Weighted clusters for the spin-1 bilinear-biquadratic model on the J₁–J₂ diamond lattice, J = (1, 0.8), b = −1

Spins 1 sit on the infinite J₁–J₂ diamond lattice. Its 3D cell has two sites (A1, A2), and A2(1,0,0) is A2 shifted by (1,0,0) cells. Each cell's 16 bonds form two symmetry classes:
class 1, J₁ = 1: A1–A2, A1–A2(1,0,0), A1–A2(0,1,0), A1–A2(0,0,−1) (first neighbours, making a connected net)
class 2, J₂ = 0.8: A1–A1(1,0,0), A1–A1(0,1,0), A1–A1(0,0,1), A1–A1(1,−1,0), A1–A1(1,0,1), A1–A1(0,1,1), A2–A2(1,0,0), A2–A2(0,1,0), A2–A2(0,0,1), A2–A2(1,−1,0), A2–A2(1,0,1), A2–A2(0,1,1) (second neighbours, making separate nets)
H = Σ J [Sᵢ·Sⱼ + b (Sᵢ·Sⱼ)²] counts each bond once, with b = −1 and ħ = 1. Bound the ground-state energy per site, e.

Bounds are rounded outwards (lower ones down, upper ones up). Unless stated otherwise, gaps and percentages come from the printed numbers.

Let c₁, c₂ be the means of ⟨S·S⟩ over each class and q₁, q₂ those of ⟨(S·S)²⟩ over each class. Then e = 2c₁ + 4.8 c₂ − 2q₁ − 4.8 q₂. One bond has S·S = −2, −1, 1 at total spin 0, 1, 2, with levels −6, −2, 0 in class 1; −4.8, −1.6, 0 in class 2. Term by term, e ≥ −2 × 6 − 6 × 4.8 = −40.8000.

Any state bounds e from above. These repeat a unit along the given cell vectors, perhaps with commuting or disjoint gates on top, so that interval arithmetic can evaluate them on the infinite lattice.
optimized unit | repeated by | e ≤
two unentangled spins | (1,0,0) (0,1,0) (0,0,1) | −13.6 + 10⁻⁶
two 10-site clusters | (2,−1,1) (1,−1,−2) (0,2,0) | −14.2142
two 10-site clusters joined by six 3-site and one 2-site gate | (2,−1,1) (1,−1,−2) (0,2,0) | −14.4256

For Anderson's cluster bound, spread one cell's total couplings, 4 for c₁, 9.6 for c₂, −4 for q₁ and −9.6 for q₂, over the matching terms in a cluster, to make an operator W. Averaged over its symmetry copies, ⟨W⟩ = 2e in the ground state, so e ≥ λ/2 for its lowest eigenvalue λ. The weights can be tuned, and other terms added with weights that cancel over equivalent places, since neither changes that average. These are six of 40 clusters tried with tuned weights, each the best trade-off of bound and simplicity in its size range, except V, picked as a weaker contrast:
I, A1 with three of its 16 neighbours: A1, A2(1,0,0), A2(0,1,0), A2(0,0,−1)
II, A1 with four of its 16 neighbours: A1, A2, A2(1,0,0), A2(0,1,0), A2(0,0,−1)
III, a triangle with four of its 30 neighbours: A1, A2, A1(0,0,1), A1(−1,0,0), A1(0,−1,0), A1(1,0,1), A1(0,1,1)
IV, a triangle with four of its 30 neighbours and one further site: A1, A2, A1(0,0,1), A1(1,0,1), A1(0,1,1), A2(1,1,1), A1(−1,0,0), A1(0,−1,0)
V, a class-2 tetrahedron with four of its 34 neighbours: A1, A1(1,0,0), A1(0,1,0), A1(0,0,−1), A2, A2(2,0,0), A2(0,2,0), A2(0,0,−2)
VI, a triangle with six of its 30 neighbours and one further site: A1, A2, A1(0,0,1), A1(1,0,1), A1(0,1,1), A2(1,1,1), A1(−1,0,0), A1(0,−1,0), A2(0,0,1), A2(0,0,−1)

The table has certified lower bounds on e, with the number of free weights in brackets. The gap is from a row's best bound to the best trial state's energy, relative to 5.3589, that state's depth below the infinite-temperature energy −136/15.
cluster | sites | bonds by class | equal weights | tuned weights | added pair terms | added four-site terms | gap | seconds
I | 4 | 3+3 | −22.6667 | none free | none free | none free | 154% | <0.1
II | 5 | 4+6 | −19.3409 | none free | none free | none free | 92% | <0.1
III | 7 | 4+11 | −18.8829 | −17.9725 (10) | none free | −17.9712 (15) | 66% | 0.8
IV | 8 | 6+11 | −19.4409 | −17.8724 (12) | −17.8370 (16) | −17.8217 (27) | 63% | 5
V | 8 | 4+6 | −21.1791 | none free | none free | none free | 126% | <0.1
VI | 10 | 8+13 | −19.0361 | −17.4279 (16) | −17.1083 (26) | not run | 50% | 30
On VI, tuned weights close 35% of the gap from −19.0361 and added pair terms 6.9%. The 7 sites of III beat the 8 of V by 3.2079.

Number the sites of IV from 1 to 8. Each row's terms share its weight evenly.
for | terms | equal weight | mean in a ground state of that W | tuned weight
c₁ | 1–2, 2–3 | 4/3 | −0.301 | 5.54
c₁ | 2–7, 2–8 | 4/3 | −0.661 | 2.97
c₁ | 4–6, 5–6 | 4/3 | −1.149 | −4.51
c₂ | 1–3 | 48/55 | 0.372 | 4.72
c₂ | 1–4, 1–5, 3–4, 3–5 | 192/55 | −0.824 | −8.17
c₂ | 1–7, 1–8, 3–7, 3–8 | 192/55 | −0.451 | 9.81
c₂ | 4–5 | 48/55 | 0.381 | 1.91
c₂ | 7–8 | 48/55 | −0.565 | 1.33
q₁ | 1–2, 2–3 | −4/3 | 2.136 | −0.06
q₁ | 2–7, 2–8 | −4/3 | 2.656 | 0
q₁ | 4–6, 5–6 | −4/3 | 2.885 | −3.94
q₂ | 1–3 | −48/55 | 1.628 | 1.23
q₂ | 1–4, 1–5, 3–4, 3–5 | −192/55 | 2.477 | −13.04
q₂ | 1–7, 1–8, 3–7, 3–8 | −192/55 | 2.242 | −0.13
q₂ | 4–5 | −48/55 | 1.619 | 2.32
q₂ | 7–8 | −48/55 | 2.564 | 0.02
Equal weights let c₂ be −0.824 on 1–4 but 0.381 on the equivalent 4–5. Tuning gives these two terms the weights −2.0 and 1.9, and both means become −0.324 in a mixture of the tuned W's lowest states. For total Sᶻ = 0, 1, 2, 3, 4, W's lowest levels are −35.7510, −35.7510, −35.7510, −35.4677, −35.1187, and no other sector goes below the least of them. With these rounded weights, interval Cholesky factorization proves W ≥ −35.7510, so e ≥ −17.8755. The table's −17.8724 comes from a separate certificate, with the weights tuned to seven decimals.

That optimum still tells apart operators that the lattice makes equivalent. Added terms equalize the sets (a) and (b) in turn, each the best of up to four tried, using two of the four further free weights.
set | added terms | mean just before its turn | weight
(a) | (S·S)² on 1–6, 3–6 | 1.909 | −2.28
(a) | (S·S)² on 2–4, 2–5 | 2.042 | 2.28
(b) | S·S on 1–6, 3–6 | −0.066 | −1.15
(b) | S·S on 2–4, 2–5 | −0.031 | 1.15
The 16 earlier weights are now 2.34, 1.7, −0.04, 5.53, −8.93, 10.9, 0.94, 1.16, −3.72, −0.95, 0.67, 1.76, −13.75, 0.77, 1.64, −0.02. With this rounding, W ≥ −35.6929, so e ≥ −17.8465, a gain of 0.029. With unrounded weights, the two steps bring 67% and 33% of the gain. The table's −17.8370 comes from a separate certificate, with all 16 free weights tuned to seven decimals.

The best lower bound is the table's entry for VI with added pair terms, whose certificate isn't printed. So −17.1083 ≤ e ≤ −14.4256, which is 0.8256 to 3.5083 below the unentangled state's −13.6.
uncertified mean | optimum of cluster VI | best trial state | difference × coefficient in e
c₁ | −0.2598 | −0.1924 | 0.1348
c₂ | −0.3210 | −0.0637 | 1.2350
q₁ | 2.1169 | 2.1243 | −0.0148
q₂ | 2.2530 | 1.9763 | 1.3282
The last column adds up to 2.6832, which differs from cluster VI's gap of 2.6827 owing to rounding.

Retuning cluster IV, without added terms, at other values of b gives these bounds, beside its uncertified means:
b | e ≥ | c₁ | c₂ | q₁ | q₂
−1.75 | −29.5493 | −0.39 | −0.31 | 2.35 | 2.27
−1.5 | −25.6519 | −0.39 | −0.31 | 2.35 | 2.27
−1.25 | −21.7586 | −0.39 | −0.32 | 2.35 | 2.26
−0.75 | −13.9993 | −0.40 | −0.33 | 2.34 | 2.25
−0.5 | −10.1606 | −0.40 | −0.36 | 2.31 | 2.21
0 | −3.2278 | −0.46 | −0.48 | 1.31 | 1.65
Used as a trial state at another b, the original ground state has energy e + (2q₁ + 4.8 q₂)(b + 1), which can't be below that row's bound. Since e ≤ −14.4256, b = 0 gives 2q₁ + 4.8 q₂ ≥ (−3.2278 + 14.4256)/1 ≥ 11.197 and b = −1.75 gives 2q₁ + 4.8 q₂ ≤ (−29.5493 + 14.4256)/(−0.75) ≤ 20.165.